One qubit and two modes with transverse and quadrature coupling

With Pauli matrices X, Y, Z and untruncated oscillators a and b, in units of a's quantum,
H = 0.5Z + a†a + 1.5b†b + 0.5X(a + a†) + [0.4iYb† + h.c.].
Bound the ground energy E from below, by sums of squares and by constraints on the ground state's moments.

Bounds are rounded outwards (lower ones down, upper ones up). Gaps and percentages come from the printed numbers, unless stated otherwise.

H is real and commutes with Z(−1)^(a†a + b†b). A Ritz state with up to 6 quanta gives E ≤ −0.69114583, which is S ≈ 0.191 below the uncoupled level at −0.500. Dropping the squares A†A with A = 0.5X + a and 1.5A†A with A = (4/15)iY + b leaves −107/300 + 0.5Z, so E ≥ −0.8567, a gap of 0.87 S.

Any other squares A†A may be dropped too, if what remains acts on the qubit alone. Letting A combine a, a†, b, b† and qubit operators of the same symmetry gives −0.7080, closing 90% of that gap. Further terms in A, the best pair first:
Za and Za†: −0.6940, 98% closed (in their place, the pair with Zb would reach about −0.6997).
Zb and Zb†: −0.69176, 99.6% closed.

Pruned and rounded, such a certificate is H = R + Σ Qᵢⱼvᵢ†vⱼ, with Q positive semidefinite and given by its lower triangle:
v = (X, iY, a, a†, b, b†, Za, Za†, Zb),
Q = [0.261; −0.264, 0.379; 0.064, 0.038, 0.374; 0.047, −0.053, −0.026, 0.014; −0.035, 0.154, −0.01, −0.003, 0.731; 0.071, −0.089, 0.007, 0.013, 0, 0.025; −0.15, 0.314, 0.014, −0.017, 0.014, −0.072, 0.592; −0.059, 0.075, 0.017, −0.014, 0.035, −0.018, 0.026, 0.02; 0.157, −0.036, 0.004, 0.037, 0, 0, −0.003, −0.004, 0.744].
Expanding reproduces H's terms with oscillators, for example:
Xa: 0.064 + 0.047 + 0.314 + 0.075 = 0.5
iYb: −0.157 − 0.154 − 0.089 = −0.4
a†a: 0.374 + 0.014 + 0.592 + 0.02 = 1
b†b: 0.731 + 0.025 + 0.744 = 1.5
iYa: 0.15 − 0.059 − 0.038 − 0.053 = 0
Xb: −0.035 + 0.071 − 0.036 = 0
a²: −0.026 + 0.026 = 0
ab: 0.007 − 0.003 − 0.004 = 0
b†a: −0.01 + 0.013 − 0.003 = 0
Za²: 0.017 − 0.017 = 0
What remains is R = −0.699, so E ≥ −0.699. This short version closes 95% of the first gap.

Allowing every A that is linear in the oscillators is the same as minimizing ⟨H⟩ over moments of degree 2 with all ⟨A†A⟩ ≥ 0, and gives −0.69176. An eigenstate also has ⟨[H, O]⟩ = 0, which that optimum violates. For example, with shares from unrounded bounds:
[H, Xa] = −0.5 − Xa + iYa − 0.8(Zab − Zb†a) has the mean 0.0043. Imposed alone, it closes 1.7% of what is left.
[H, iYa] = −0.5Z + Xa − iYa − Za² − Za†a has the mean 0.0049. Imposed alone, it closes 1.0% of what is left.
[H, iYb] = 0.4 + Xb − 1.5iYb − Zab − Za†b has the mean −0.0012. Imposed alone, it closes under 1% of what is left.
A ground state has ⟨O†[H, O]⟩ ≥ 0 as well, since O cannot lower its energy. The cases that limit the fourth moments are
O = a²: ⟨Xa†²a + 2a†²a²⟩ ≤ 0.
O = ab: ⟨0.4iYa†b†a + 0.5Xa†b†b + 2.5a†b†ab⟩ ≤ 0.
O = b²: ⟨0.8iYb†²b + 3b†²b²⟩ ≤ 0.

In the table O runs over the products whose commutator fits the degree, and ⟨Oᵢ†[H, Oⱼ]⟩ is a positive matrix.
constraints | moments | lower bound | gap/S | time
degree 2: squares | 17 | −0.69176 | 0.0032 | 10 ms
and [H, O] | 17 | −0.69157 | 0.0022 | 10 ms
and O†[H, O] | 17 | −0.69157 | 0.0022 | 20 ms
degree 4: squares alone | 75 | −0.69176 | 0.0032 | 40 ms
and O†[H, O] for O = a², ab, b² | 75 | −0.6911481 | 1.2e-5 | 30 ms
and [H, O] | 75 | −0.6911474 | 8.2e-6 | 40 ms
and O†[H, O] | 75 | −0.69114585 | 1.0e-7 | 60 ms
Squares of degree 4 alone gain nothing, as their quartic terms cannot cancel. The solver's residuals are bounded with the ground state's ‖aᵏψ‖ ≤ 0.5ᵏ and ‖bᵏψ‖ ≤ (4/15)ᵏ, which follow from taking those powers for O. Maximizing ⟨H⟩ under the last row's constraints gives E ≤ −0.6911444 with no trial state.

With ⟨H⟩ held below the Ritz bound, the sixth row encloses these moments of the equal mixture of ground states:
moment | first row's optimum (uncertified) | proved
⟨Z⟩ | −0.833 | [−0.8339, −0.8338]
⟨Xa⟩ | −0.273 | [−0.2692, −0.2691]
⟨iYb⟩ | 0.148 | [0.1474, 0.1475]
⟨a²⟩ | 0.136 | [0.1345, 0.1346]
⟨a†a⟩ | 0.081 | [0.0785, 0.0787]
⟨b†b⟩ | 0.023 | [0.0228, 0.0229]